Two-electron density-matrix bounds for ClPN with N–P–Cl at 165°, (7e, 7o)

The model geometry is Cs, with these bond lengths in Å: P–N 1.56; P–Cl 2.08. Angle: Cl–P–N 107°. From there the angle N–P–Cl is set to 165°. H is the Coulomb Hamiltonian of 7 electrons in the 7 natural orbitals of a ²A′ CASSCF/def2-SVP solution, with 16 inner orbitals (13 a′, 3 a″) kept full. This finite model is defined by its integrals in double precision, and its lower bounds say nothing about the continuum.

Orbitals (Cs labels; main atomic weights):
1 (a′): σ(P–N); N 2p 54%, P 3s 22%
2 (a′): in-plane π(P–N); N 2p 57%, P 3p 40%
3 (a″): π(P–N); N 2p 55%, P 3p 43%
4 (a′): σ*(P–N, P–Cl); P 3s 30%, Cl 3p 27%, N 2p 27%
5 (a″): π*(P–N); P 3p 51%, N 2p 45%
6 (a′): in-plane π*(P–N); P 3p 47%, N 2p 41%
7 (a′): σ*(P–N); P 3p 40%, N 2p 17%, non-valence 24%

The determinant Φ with occupations |2221000⟩ and unpaired spins up lies at −854.2356 hartree. E is H's lowest doublet eigenvalue, in millihartree (mEh) from there, and −E will be called the correlation energy. How closely does each positivity condition bound E, and what does it forbid?

Energy bounds are rounded outwards (lower ones down, upper ones up). The gaps and percentages that follow come from the printed numbers, and are rounded down where marked ≥.

⟨H⟩ is linear in the one- and two-electron density matrices (the moments), so its minimum under conditions that every state obeys is a lower bound, here certified in interval arithmetic. The minimizing moments are called the optimum. With annihilators a, occupations n = a†a and their total N, ⟨B†B⟩ ≥ 0 for any linear combination B of monomials aa (D), a†a† (Q) or a†a (G). For aaa (T1) or a†aa (T2), the three-electron terms cancel in ⟨B†B + BB†⟩ ≥ 0. With S_z = S = 1/2, the sum rules are ⟨X(N↑ − 4)⟩ = ⟨X(N↓ − 3)⟩ = ⟨XS₊⟩ = 0 for X = 1 or a†a. They fix 6 ↑↑, 12 ↑↓ and 3 ↓↓ electron pairs, and 3, 12 and 6 hole pairs. The 923 distinct moments fill blocks of these sizes.
operators | A′ | A″
D, Q, ΔS_z = 0 | 29 | 20
D, Q, ΔS_z = ±1 | 11 | 10
G, ΔS_z = 0 | 58 | 40
G, ΔS_z = ±1 | 29 | 20
T1, ΔS_z = ±1/2 | 75 | 72
T1, ΔS_z = ±3/2 | 15 | 20
T2, ΔS_z = ±1/2 | 260 | 230
T2, ΔS_z = ±3/2 | 75 | 72

H couples Φ by V = 150 mEh to a function with occupations |2201200⟩ that lies Δ = 560 above it, so those two alone reach about Δ/2 − √(V² + Δ²/4) = −38. Full CI (404 ²A′ functions) gives a state Ψ with the leading weights |2221000⟩ 0.879, |2201200⟩ 0.026, |2111110⟩ 0.023, |2021020⟩ 0.021, |1212100⟩ 0.0080, |1122010⟩ 0.0065 and occupations 1.962, 1.904, 1.893, 1.013, 0.109, 0.097, 0.023. Ψ proves E ≤ −147.975 and is numerically exact, so a lower bound's gap to that is its own slack. Among cheaper upper bounds, CISD (89 functions) gives −132.1, CISDT (239 functions) gives −135.1 and CISDTQ (361 functions) gives −147.39, with excitations counted by orbital occupations.

In the ladder, Pauli caps each spin orbital at one electron. An eigenvalue is the least value of a condition's mean square over B with coefficients of norm 1, and the last column has those below −10⁻⁵ of the next two conditions, at each optimum.
conditions | E ≥ | gap | gap over −E | seconds | eigenvalues
D | −2405 | 2257.025 | 1525% | 0.3 | Q −2.5, G −8.8
D+Pauli | −1996 | 1848.025 | 1249% | 0.3 | Q −1.0, G −4.4
DQ | −926 | 778.025 | 526% | 0.4 | G −1.5, T1 −0.41
DG | −162.86 | 14.885 | 10% | 0.5 | Q −0.046, T1 −0.044
DQG | −159.07 | 11.095 | 7.5% | 0.6 | T1 −0.0079, T2 −0.011
DQG+T1 | −154.45 | 6.475 | 4.4% | 1.1 | T2 −0.0044
DQG+T2 | −149.321 | 1.346 | 0.91% | 7.2 | –
DQG+T1+T2 | −149.321 | 1.346 | 0.91% | 8.8 | –

D alone lets orbital 4 [σ*(P–N, P–Cl)] hold 2.98 electrons, and Pauli closes 18% of the D gap.

The D+Pauli optimum violates Q, for example on orbitals 3 [π(P–N)] and 4 [σ*(P–N, P–Cl)]. For B = a†₃↑a†₄↑, B†B = (1−n₃↑)(1−n₄↑) = 1 − n₃↑ − n₄↑ + n₃↑n₄↑ has the mean 0.002 in Ψ, but −0.676 in that optimum. In all, Q closes 58% of the D+Pauli gap. Imposing this inequality alone gives E ≥ −1982, or 1.3% of the gain from Q. All of Q on these 2 orbitals gives E ≥ −1965, or 2.9% of that gain.

The DQ optimum violates G, for example on orbitals 2 [in-plane π(P–N)], 3 [π(P–N)], 5 [π*(P–N)] and 6 [in-plane π*(P–N)]. Take B₁ = a†₅↑a₃↑, B₂ = a†₂↑a₆↑ and B₃ = a†₃↓a₅↓.
rounded mean of | Ψ | DQ
B₁†B₁ = n₃↑(1−n₅↑) = n₃↑ − n₃↑n₅↑ | 0.939 | 0.687
B₂†B₂ = (1−n₂↑)n₆↑ = n₆↑ − n₂↑n₆↑ | 0.044 | 0.216
B₃†B₃ = (1−n₃↓)n₅↓ = n₅↓ − n₃↓n₅↓ | 0.047 | 0.212
B₁†B₂ = a†₃↑a₅↑a†₂↑a₆↑ = −a†₂↑a†₃↑a₆↑a₅↑ | −0.043 | −0.404
B₁†B₃ = a†₃↑a₅↑a†₃↓a₅↓ = a†₃↑a†₃↓a₅↓a₅↑ | −0.165 | −0.399
B₂†B₃ = a†₆↑a₂↑a†₃↓a₅↓ = −a†₃↓a†₆↑a₅↓a₂↑ | 0.019 | −0.076
For B = B₁ + B₂ + B₃, the last column gives ⟨B†B⟩ = 0.687 + 0.216 + 0.212 − 2×0.404 − 2×0.399 − 2×0.076 = −0.643, against 0.652 in Ψ. In all, G closes 99% of the DQ gap. Imposing this 3×3 block alone gives E ≥ −916, or 1.3% of the gain from G. All of G on these 4 orbitals gives E ≥ −753, or 23% of that gain.

The DG optimum violates Q, for example on orbitals 3 [π(P–N)] and 5 [π*(P–N)]. Take B₁ = a†₅↑a†₅↓ and B₂ = a†₃↑a†₃↓.
rounded mean of | Ψ | DG
B₁†B₁ = (1−n₅↑)(1−n₅↓) = 1 − n₅↑ − n₅↓ + n₅↑n₅↓ | 0.923 | 0.921
B₂†B₂ = (1−n₃↑)(1−n₃↓) = 1 − n₃↑ − n₃↓ + n₃↑n₃↓ | 0.031 | 0.029
B₁†B₂ = a₅↓a₅↑a†₃↑a†₃↓ = a†₃↑a†₃↓a₅↓a₅↑ | −0.165 | −0.187
In the last column the cross term's size exceeds the Cauchy–Schwarz limit √(0.921×0.029) = 0.163. For B = B₁ + 4B₂, ⟨B†B⟩ = 0.921 + 16×0.029 − 8×0.187 = −0.111, against 0.099 in Ψ. In all, Q closes 25% of the DG gap. Imposing this 2×2 block alone gives E ≥ −162.73, or 3.4% of the gain from Q. All of Q on these 2 orbitals gives E ≥ −162.72, or 3.7% of that gain.

The DQG optimum violates T1, for example on orbitals 2 [in-plane π(P–N)], 3 [π(P–N)] and 6 [in-plane π*(P–N)]. For B = a₆↓a₃↓a₂↓ (braces are anticommutators), {B†, B} = n₂↓n₃↓n₆↓ + (1−n₂↓)(1−n₃↓)(1−n₆↓) = 1 − n₂↓ − n₃↓ − n₆↓ + n₂↓n₃↓ + n₂↓n₆↓ + n₃↓n₆↓ has the mean 0.0015 in Ψ, but −0.0018 in that optimum. In all, T1 closes 42% of the DQG gap. Imposing this inequality alone gives E ≥ −159.05, or 0.4% of the gain from T1. All of T1 on these 3 orbitals gives E ≥ −159.05, or 0.4% of that gain.

The DQG optimum violates T2, for example on orbitals 2 [in-plane π(P–N)], 3 [π(P–N)], 5 [π*(P–N)] and 6 [in-plane π*(P–N)]. Take B₁ = a†₂↓a₆↑a₃↑ and B₂ = a†₆↓a₆↑a₅↑.
rounded mean of | Ψ | DQG
{B₁†, B₁} = (1−n₂↓)n₃↑n₆↑ + n₂↓(1−n₃↑)(1−n₆↑) = n₂↓ − n₂↓n₃↑ − n₂↓n₆↑ + n₃↑n₆↑ | 0.0619 | 0.0744
{B₂†, B₂} = n₅↑n₆↑(1−n₆↓) + (1−n₅↑)(1−n₆↑)n₆↓ | 0.0094 | 0.0038
{B₁†, B₂} = [n₆↑ + (1−n₆↑)]a†₃↑a†₆↓a₅↑a₂↓ = a†₃↑a†₆↓a₅↑a₂↓ | −0.0183 | −0.0202
In the last column the cross term's size exceeds the Cauchy–Schwarz limit √(0.0744×0.0038) = 0.0168. For B = B₁ + 3B₂, ⟨B†B + BB†⟩ = 0.0744 + 9×0.0038 − 6×0.0202 = −0.0126, against 0.0367 in Ψ. In all, T2 closes 88% of the DQG gap. Imposing this 2×2 block alone gains next to nothing. All of T2 on these 4 orbitals gives E ≥ −158.81, or 2.7% of the gain from T2.

The DQG+T1 optimum violates T2, for example on orbitals 1 [σ(P–N)], 2 [in-plane π(P–N)], 3 [π(P–N)], 4 [σ*(P–N, P–Cl)] and 5 [π*(P–N)]. Take B₁ = a†₄↑a₅↓a₄↓, B₂ = a†₂↑a₃↓a₂↓, B₃ = a†₅↑a₅↓a₃↓ and B₄ = a†₁↑a₃↓a₁↓, with {B₁†, B₂} = {B₁†, B₄} = 0.
rounded mean of | Ψ | DQG+T1
{B₁†, B₁} = (1−n₄↑)n₄↓n₅↓ + n₄↑(1−n₄↓)(1−n₅↓) = n₄↑ − n₄↑n₄↓ − n₄↑n₅↓ + n₄↓n₅↓ | 0.92308 | 0.91238
{B₂†, B₂} = (1−n₂↑)n₂↓n₃↓ + n₂↑(1−n₂↓)(1−n₃↓) | 0.01236 | 0.01134
{B₃†, B₃} = n₃↓(1−n₅↑)n₅↓ + (1−n₃↓)n₅↑(1−n₅↓) | 0.00952 | 0.01071
{B₄†, B₄} = (1−n₁↑)n₁↓n₃↓ + n₁↑(1−n₁↓)(1−n₃↓) | 0.00783 | 0.00742
{B₁†, B₃} = −[n₅↓ + (1−n₅↓)]a†₄↓a†₅↑a₄↑a₃↓ = −a†₄↓a†₅↑a₄↑a₃↓ | −0.05067 | −0.05410
{B₂†, B₃} = −[n₃↓ + (1−n₃↓)]a†₂↓a†₅↑a₅↓a₂↑ = −a†₂↓a†₅↑a₅↓a₂↑ | −0.00403 | −0.00600
{B₂†, B₄} = [n₃↓ + (1−n₃↓)]a†₁↑a†₂↓a₂↑a₁↓ = a†₁↑a†₂↓a₂↑a₁↓ | −0.00367 | −0.00454
{B₃†, B₄} = −[n₃↓ + (1−n₃↓)]a†₁↑a†₅↓a₅↑a₁↓ = −a†₁↑a†₅↓a₅↑a₁↓ | −0.00217 | −0.00318
For B = B₁ + 11B₂ + 13B₃ + 12B₄, the last column gives ⟨B†B + BB†⟩ = 0.91238 + 121×0.01134 + 169×0.01071 + 144×0.00742 − 26×0.05410 − 286×0.00600 − 264×0.00454 − 312×0.00318 = −0.15033, against 1.03912 in Ψ. In all, T2 closes 79% of the DQG+T1 gap. Imposing this 4×4 block alone gains next to nothing. All of T2 on these 5 orbitals gives E ≥ −154.41, or 0.8% of the gain from T2.

The optima's moments, here and above, are uncertified. In this selection, n with no arrow counts both spins, and S is an orbital's spin.
rounded mean of | Ψ | DQG+T1+T2 | DQG+T1 | DQG | DQ
n₁ | 1.962 | 1.961 | 1.957 | 1.954 | 1.646
n₂ | 1.904 | 1.901 | 1.894 | 1.889 | 1.476
n₃ | 1.893 | 1.889 | 1.883 | 1.875 | 1.468
n₄ | 1.013 | 1.013 | 1.015 | 1.017 | 1.063
n₅ | 0.109 | 0.112 | 0.119 | 0.126 | 0.532
n₆ | 0.097 | 0.100 | 0.106 | 0.112 | 0.527
n₇ | 0.023 | 0.024 | 0.025 | 0.027 | 0.289
a†₅↑a†₅↓a₃↓a₃↑ | −0.165 | −0.167 | −0.173 | −0.178 | −0.399
a†₆↑a†₆↓a₂↓a₂↑ | −0.151 | −0.153 | −0.159 | −0.164 | −0.380
a†₇↑a†₇↓a₁↓a₁↑ | −0.045 | −0.046 | −0.054 | −0.063 | −0.128
S₃·S₅ | −0.019 | −0.018 | −0.020 | −0.019 | 0.038
S₂·S₆ | −0.019 | −0.018 | −0.020 | −0.019 | 0.028

So −149.321 ≤ E ≤ −147.975. CISD provably holds at least 132.1/159.07 ≥ 83.0% of the correlation energy by DQG, and 132.1/149.321 ≥ 88.4% by DQG+T1+T2.